Ising model on the Shastry–Sutherland lattice, with J₁, J₂, J₃, J₄ and J₇

The infinite Shastry–Sutherland lattice has sites (1,−2), (−2,−1), (2,1), (−1,2), repeated with periods (6,0) and (0,6), with metric R² = x² + y². Each site has a spin σ = ±1, and H = Σ J σᵢσⱼ, counting each pair once, with couplings labelled by symmetry class.

class | R² | example | pairs per site
1 | 8 | (4,−1) to (2,1) | 1/2
2 | 10 | (2,1) to (−1,2) | 2
3 | 20 | (−2,−1) to (2,1) | 1
4 | 32 | (1,−2) to (5,2) | 1/2
7 | 58 | (−5,−2) to (2,1) | 2

Bound the ground-state energy per site, E₀, for (J₁, J₂, J₃, J₄, J₇) = (20, 15, 10, −4, 3), (5, −1, −1, −2, 1), (−3, 1, 3, 1, −3) and (4, −2, −3, −2, 1).

With spatial averages C = ⟨σᵢσⱼ⟩, the energy per site is E = (1/2)J₁C₁ + 2J₂C₂ + J₃C₃ + (1/2)J₄C₄ + 2J₇C₇. An inequality that holds in every state of a small cluster can be averaged over all the cluster's symmetry images. That makes it a linear constraint on these moments in any configuration, periodic or not. Below, a, b, c, … are the values on a cluster's sites, in order, and brackets give the classes of their pairs. Each step adds a constraint that the last optimum violates, and minimizes E again. The steps were picked from a wider search, with the final certificate known.

For (20, 15, 10, −4, 3), E = 10C₁ + 30C₂ + 10C₃ − 2C₄ + 6C₇. Term by term, E ≥ −58 at the moments (C₁, C₂, C₃, C₄, C₇) = (−1, −1, −1, 1, −1).
On the triangle a (2,1), b (−1,2), c (1,4) [bc in class 1; ab, ac in 2], ⟨(a+b+c)²⟩ = 3 + 2C₁ + 4C₂ ≥ 1, as the sum is odd, so L₁ = 1 + C₁ + 2C₂ ≥ 0. It was −2 at the last optimum; now linear programming gives E ≥ −38 at (1, −1, −1, 1, −1).
On the triangle a (−2,−1), b (2,1), c (5,2) [bc in 2; ab in 3; ac in 7], (a+b+c)² ≥ 1 gives L₂ = 1 + C₂ + C₃ + C₇ ≥ 0. It was −2; now E ≥ −26 at (1, −1, −1, 1, 1).
On (1,−2), (2,1), (−2,5) [ab in 2; bc in 4; ac in 7], (a+b−c)² ≥ 1 gives L₃ = 1 + C₂ − C₄ − C₇ ≥ 0. It was −2; now E ≥ −22 at (−1, 0, −1, 1, 0).
On a (1,−2), b (5,2), c (1,4), d (−1,2) [cd in 1; bc, da in 3; ab in 4], one of a = b, b ≠ c, c ≠ d, d ≠ a must fail. Their failure rates obey (1 − C₄)/2 + 2(1 + C₃)/2 + (1 + C₁)/2 ≥ 1, or L₄ = 2 + C₁ + 2C₃ − C₄ ≥ 0. It was −2, but (0, −1/2, −1, 0, 1/2) still reaches −22.
On (1,−2), (2,1), (−1,2) [ab, bc in 2; ac in 3], (a+b+c)² ≥ 1 gives L₅ = 1 + 2C₂ + C₃ ≥ 0. It was −1; now E ≥ −62/3 at (−1/3, −1/3, −1/3, 1, −1/3).
On a (1,−2), b (−2,−1), c (4,−1), d (2,1), e (−1,2), f (5,2), g (1,4), add these lines, whose means follow the arrows:
  3eg → 3C₁
  2(ab + ad + be + de + dg) → 10C₂
  2(ae + bd + fg) → 6C₃
  −2af → −2C₄
  2bg − (ce + cg) → 0, in a further class 5, with R² = 34
Over 2⁷ states the least sum is −7, so L₆ = 7 + 3C₁ + 10C₂ + 6C₃ − 2C₄ ≥ 0. It was −4/3; now E ≥ −20 at (0, −1/2, 0, 1, −1/2).
The certificate is E + 20 = (17/2)L₁ + 7L₂ + L₃ + (1/2)L₆, in which no term is negative. From above, a search of periodic cells suggests σ = −1 only where x − y ≡ 1, 3 mod 8 (16-site cell). Per cell 4 of 8, 24 of 32, 8 of 16, 0 of 8 and 24 of 32 pairs are antiparallel, which matches the optimum, so E₀ = −20.
Relative to the ordering energy (a uniformly random configuration’s energy minus this one’s), 20, the gap went 190%, 90%, 30%, 10%, 10%, 3.3%, 0, and dropping one constraint reopens it to 80% (L₁), 20% (L₂) or 3.3% (L₆). Dropping just L₃ costs nothing. For general couplings the multipliers are (J₁ + 6J₂ − 6J₃ + 6J₇)/8 on L₁, (6J₂ + 6J₇ − 3J₁ − 2J₃)/4 on L₂, (6J₂ − 3J₁ − 2J₃ − 2J₇)/4 on L₃, (J₁ − 2J₂ + 2J₃ − 2J₇)/8 on L₆ and (J₁ − 2J₂ − J₄ + 2J₇)/2 on (1 − C₄). Varying J₂ alone, the proof holds for 43/3 ≤ J₂ ≤ 15.

For (5, −1, −1, −2, 1), E = (5/2)C₁ − 2C₂ − C₃ − C₄ + 2C₇. With L₁ to L₆, E ≥ −17/2 at (−1, 1, 1, 1, −1).
On the sites of L₃, (a−b+c)² ≥ 1 gives L₇ = 1 − C₂ − C₄ + C₇ ≥ 0. It was −2; now E ≥ −13/2 at (−1, 1, 1, −1, −1).
On the sites of L₂, (a−b+c)² ≥ 1 gives L₈ = 1 − C₂ − C₃ + C₇ ≥ 0. It was −2; now E ≥ −9/2 at (−1, 1, 1, 1, 1).
On the sites of L₁, (b+c−a)² ≥ 1 gives L₉ = 1 + C₁ − 2C₂ ≥ 0. It was −2, but (−1, 0, 1, 1, 0) still reaches −9/2.
On a (−1,2), b (1,−2), c (5,2), d (1,4) [da in 1; ab, cd in 3; bc in 4], one of a = b, b = c, c = d, d ≠ a must fail. Their failure rates obey 2(1 − C₃)/2 + (1 − C₄)/2 + (1 + C₁)/2 ≥ 1, or L₁₀ = 2 + C₁ − 2C₃ − C₄ ≥ 0. It was −2, but (−1, 0, 1/3, 1/3, −2/3) still reaches −9/2.
On a (1,−2), b (−1,2), c (1,4), d (8,1) [bc in 1; ab in 3; cd, da in 7], one of a = b, b ≠ c, c ≠ d, d ≠ a must fail. Their failure rates obey (1 − C₃)/2 + (1 + C₁)/2 + 2(1 + C₇)/2 ≥ 1, or L₁₁ = 2 + C₁ − C₃ + 2C₇ ≥ 0. It was −2/3; now E ≥ −41/10 at (−1, 0, 1/5, 3/5, −2/5).
On a (5,−4), b (1,−2), c (7,−2), d (−2,−1), e (2,1), f (5,2), g (−2,5), k (4,5), add:
  8ac → 8C₁
  −(bd + be + ef + fk) → −4C₂
  −2(de + ek) − 4(ab + cf) → −12C₃
  −2(bf + eg) → −4C₄
  3(bk + df) + 2(ad + ck) + bg + fg → 12C₇
  2(dg + gk) − 2(af + bc) → 0, in a further class 6, with R² = 36
Over 2⁸ states the least sum is −16, so L₁₂ = 4 + 2C₁ − C₂ − 3C₃ − C₄ + 3C₇ ≥ 0. It was −2/5; now E ≥ −4 at (−1, 0, 0, 1/2, −1/2).
The certificate is E + 4 = (3/4)L₇ + (1/2)L₉ + (1/4)L₁₁ + (1/4)L₁₂ + (5/4)(1 + C₁). Take σ = −1 only where 11x − y ≡ 1, 3, 5, 7, 9, 11, 13, 15, 17, 19, 21, 23 mod 48 (32-site cell). Per cell 16 of 16, 32 of 64, 16 of 32, 4 of 16 and 48 of 64 pairs are antiparallel, which matches the optimum, so E₀ = −4.
Relative to the ordering energy, 4, the gap went 113%, 63%, 13%, 13%, 13%, 2.5%, 0, and dropping one constraint reopens it to 5.4% (L₇), 13% (L₉), 2.5% (L₁₁) or 2.5% (L₁₂). For general couplings the multipliers are (4J₃ − 3J₄ + 4J₇)/8 on L₇, (J₄ − 4J₂)/4 on L₉, (4J₃ + 3J₄ + 12J₇)/8 on L₁₁, (−4J₃ − J₄ − 4J₇)/8 on L₁₂ and (4J₁ + 8J₂ + 4J₃ − 3J₄ − 4J₇)/8 on (1 + C₁). Varying J₃ alone, the proof holds for −3/2 ≤ J₃ ≤ −1/2. Above −1/2 the structure is beaten by σ = −1 only where y ≡ 1, 2, 7 mod 9 (12-site cell), with moments (−1, 0, −1/3, 1/3, −2/3).

For (−3, 1, 3, 1, −3), E = −(3/2)C₁ + 2C₂ + 3C₃ + (1/2)C₄ − 6C₇. With L₁ to L₁₂, E ≥ −11 at (1, 0, −1, −1, 1).
On the sites of L₂, (a+b−c)² ≥ 1 gives L₁₃ = 1 − C₂ + C₃ − C₇ ≥ 0. It was −1; now E ≥ −29/3 at (1, −1/3, −1/3, −1, 1).
On (1,−2), (5,2), (−2,5) [ab in 4; ac, bc in 7], (a+b−c)² ≥ 1 gives L₁₄ = 1 + C₄ − 2C₇ ≥ 0. It was −2; now E ≥ −36/5 at (1, −1/5, −3/5, 1/5, 3/5).
On a (−1,2), b (1,4), c (8,1), d (1,−2) [ab in 1; da in 3; bc, cd in 7], one of a = b, b = c, c = d, d ≠ a must fail. Their failure rates obey (1 − C₁)/2 + 2(1 − C₇)/2 + (1 + C₃)/2 ≥ 1, or L₁₅ = 2 − C₁ + C₃ − 2C₇ ≥ 0. It was −4/5; now E ≥ −6 at (1/5, −1/5, −3/5, 1/5, 3/5).
On a (1,−2), b (−2,−1), c (2,1), d (−1,2), e (5,2), f (−2,5), add:
  ab + ac + bd + cd − df → 3C₂
  ad + bc → 2C₃
  −cf → −C₄
  −(af + be + ef) → −3C₇
Over 2⁶ states the least sum is −3, so L₁₆ = 3 + 3C₂ + 2C₃ − C₄ − 3C₇ ≥ 0. It was −4/5; now E ≥ −40/7 at (3/7, −1/7, −5/7, −1/7, 3/7).
On a (1,−8), b (2,−5), c (8,−5), d (5,−4), e (−5,−2), f (1,−2), g (7,−2), k (−2,−1), l (4,−1), m (2,1), o (8,1), p (−1,2), r (5,2), s (11,2), t (1,4), u (−2,5), v (4,5), w (5,8), add:
  −4lm → −4C₁
  2(bd + bf + dl + fk + gl + go + kp + mp + mt + or + rv + tv) + ab + ek + fl + fm + lr + mr + os + vw − 2(cd + cg + pu + tu) → 24C₂
  4(df + fp + gr + rt) + 3(bl + km + lo + mv) → 28C₃
  −(ak + al + be + em + ls + mw + ow + sv) − 2(ac + br + cs + eu + fo + fv + kr + uw) − 4(cf + cr + fu + ru) → −40C₇
  af + ef + rs + rw − (bm + kl + lv + mo) → 0, in class 6
  2(dp + gt) − 2(ae + sw) → 0, in a further class 9, with R² = 72
Over 2¹⁸ states the least sum is −40, so L₁₇ = 10 − C₁ + 6C₂ + 7C₃ − 10C₇ ≥ 0. It was −4/7; now E ≥ −62/11 at (7/11, −3/11, −5/11, −1/11, 5/11).
The certificate is E + 62/11 = (7/22)L₅ + (15/22)L₁₄ + (15/11)L₁₅ + (2/11)L₁₆ + (3/22)L₁₇. Take σ = −1 only where x − y ≡ 1, 5, 7, 11, 15, 21 mod 24 (16-site cell). Per cell 0 of 8, 24 of 32, 8 of 16, 4 of 8 and 8 of 32 pairs are antiparallel, and the moments are (1, −1/2, 0, 0, 1/2), so −62/11 ≤ E₀ ≤ −11/2. The gap, (3/22)·1 = 3/22, comes from L₁₇ = 1. The search did not close it.
Relative to the ordering energy, 11/2, the gap went 100%, 76%, 31%, 9.1%, 3.9%, 2.5%, and dropping one constraint widens it to 5.1% (L₅), 27% (L₁₄), 15% (L₁₅), 3.5% (L₁₆) or 3.9% (L₁₇). The simpler choice of σ = −1 only where y ≡ 1, 4, 8, 11 mod 12 (8-site cell) has moments (0, −1/2, 0, 0, 1/2), so the certificate's nonzero terms are L₁₅ = 1 and L₁₇ = 2, and it lies (15/11)·1 + (3/22)·2 = 18/11 above the lower bound.

For (4, −2, −3, −2, 1), E = 2C₁ − 4C₂ − 3C₃ − C₄ + 2C₇. With L₁ to L₁₇, E ≥ −9/2 at (−1/2, 1/4, 1/2, 1/2, −1/4).
On a cluster of 18 sites, optimized weights (not listed), checked on all 2¹⁸ states, give L₁₈ = 80 + 25C₁ − 72C₂ − 50C₃ − 27C₄ + 76C₇ ≥ 0. It was −8; now E ≥ −22/5 at (−3/5, 1/5, 3/5, 1/5, −1/5).
The certificate is E + 22/5 = (21/20)L₈ + (41/40)L₉ + (53/80)L₁₀ + (1/80)L₁₈. Take σ = −1 only where 4x + 3y ≡ 1, 2, 5, 11, 13, 19, 22, 23, 26, 28 mod 30 (20-site cell). Per cell 8 of 10, 16 of 40, 4 of 20, 4 of 10 and 24 of 40 pairs are antiparallel, which matches the optimum, so E₀ = −22/5.
Relative to the ordering energy, 22/5, the gap went 2.3%, 0, and dropping one constraint reopens it to 10% (L₈), 43% (L₉), 19% (L₁₀) or 2.3% (L₁₈). The simpler choice of σ = −1 only where 3x + y ≡ 1, 11 mod 12 (8-site cell) has moments (−1, 0, 1, −1, 0), so the certificate's nonzero term is L₁₈ = 32, and it lies (1/80)·32 = 2/5 above the lower bound.

The searches whose results were kept took 2 s.